Orientation of trichloroamine in 80 kV/cm and 30 GW/cm²

Treat trichloroamine (SMILES ClN(Cl)Cl) as a rigid symmetric top with B = 3.392 GHz. A static field of 80 kV/cm acts on its dipole of 0.38 D, and a nonresonant laser of 30 GW/cm², polarized along that field, acts on its polarizability anisotropy of −3.8 Å³ (B3LYP/def2-TZVPPD). The coupling is 0.5034 GHz per D·kV/cm and 0.3163 GHz per Å³·GW/cm². In units of B, rounded, with constants dropped and nuclear spin ignored,

H = J² − 4.51 cos θ + 10.6 cos²θ,

where θ is the angle between axis and field. The angular momentum J has projection M = 1 on the field and K = −1 on the axis. Bound the lowest energy E in this sector, and its ⟨cos θ⟩. All claims are about this model, not about experiment.

Bounds, including derived ones and the tabulated min U and max U, are rounded outwards (lower ones down, upper ones up). Slacks come from the printed numbers.

Put c = cos θ and write the state's θ dependence as (1 − c)f(c). Then H takes f to −(1 − c²)f″ + (2 + 4c)f′ + (2 − 4.51c + 10.6c²)f. Dropping the derivatives gives E ≥ 1.52, from c = 0.213. The field-free state f = 1 has ⟨c⟩ = −0.5 and ⟨c²⟩ = 0.4, so E ≤ 8.495.

For f = exp(∫W dc) the local energy is

U = 2 − 4.51c + 10.6c² + (2 + 4c)W − (1 − c²)(W′ + W²),

and Barta's inequalities put E between its least and greatest values on [−1, 1]. The least is concave in W, so finding a good polynomial W is a convex problem.

W = 1 gives U = 3 − 0.51c + 11.6c², with minimum 2.99 at c = 0.02.

W = 1.122 − 1.67c gives U ≈ 4.6551 + 0.3855c + 0.72c² − 3.7475c³ + 2.7889c⁴, with minima 4.626 at c = −0.13 and 4.648 at c = 0.79.

W = 1.187 − 1.87c + 0.46c² gives U ≈ 4.835 + 0.0174c − 1.01c² + 0.041c³ + 4.3773c⁴ − 1.7204c⁵ + 0.2116c⁶, with minima 4.777 at c = −0.32 and 4.776 at c = 0.36.

In the table, Ritz's upper bound uses a polynomial f of one degree more than W. Degree 25 gives E ≤ 4.90169032, which is 3.59 below the field-free state's energy. Slack is the distance from min U up to that bound, relative to 3.59. The moments are those of the dual optimum, an uncertified distribution on the lowest points of U.

degree of W | min U | slack | max U | Ritz | ⟨c⟩ | ⟨c²⟩ | time
0 | 2.9 | 56% | 16 | 5.02 | 0.017 | 0.0003 | 30 ms
1 | 4.62 | 7.8% | 11.6 | 4.989 | 0.034 | 0.126 | 50 ms
2 | 4.77 | 3.7% | 10.1 | 4.9045 | 0.028 | 0.120 | 60 ms
3 | 4.849 | 1.5% | 9.0 | 4.90221 | 0.031 | 0.126 | 80 ms
5 | 4.889 | 0.35% | 7.3 | 4.90169117 | 0.033 | 0.127 | 100 ms
7 | 4.8983 | 0.094% | 6.2 | 4.90169032 | 0.033 | 0.127 | 200 ms
10 | 4.90118 | 0.014% | 5.28 | 4.90169032 | 0.033 | 0.127 | 300 ms

The state of degree 25 has ⟨c⟩ = 0.033 and ⟨c²⟩ = 0.128. Altogether 4.90118 ≤ E ≤ 4.90169032, or about 16.63 GHz for trichloroamine. Ritz's bound is at least as close as Barta's in every row. The constant W = 4.51/4 would make U flat, and the bound exact, if the cos²θ coupling were W² ≈ 1.27 in place of −10.6.

E is concave in the coupling x = 4.51 of cos θ, with slope −⟨cos θ⟩. Lower bounds on either side (each from its own W), with the Ritz bound at x (rounded up), therefore enclose the slope. W of degree 0 gives E ≥ 1.4 at x = −5.49 and E ≥ 1.4 at 14.51, so (1.4 − 5)/10 ≤ ⟨cos θ⟩ ≤ (5 − 1.4)/10, or −0.36 ≤ ⟨cos θ⟩ ≤ 0.36. W of degree 1 gives E ≥ 4.54 at x = 1.51 and E ≥ 4.36 at 7.51, so (4.54 − 4.91)/3 ≤ ⟨cos θ⟩ ≤ (4.91 − 4.36)/3, or −0.13 ≤ ⟨cos θ⟩ ≤ 0.19. W of degree 10 gives E ≥ 4.9043 at x = 4.41 and E ≥ 4.8976 at 4.61, so (4.9043 − 4.9017)/0.1 ≤ ⟨cos θ⟩ ≤ (4.9017 − 4.8976)/0.1, or 0.026 ≤ ⟨cos θ⟩ ≤ 0.041. The mean dipole of trichloroamine along the field is between 0.0098 and 0.0156 D.

Gaps and ratios use the printed bounds unless stated. Intermediate decimals and uncertified values are each rounded from full precision. The final lower bound is the table's at degree 10.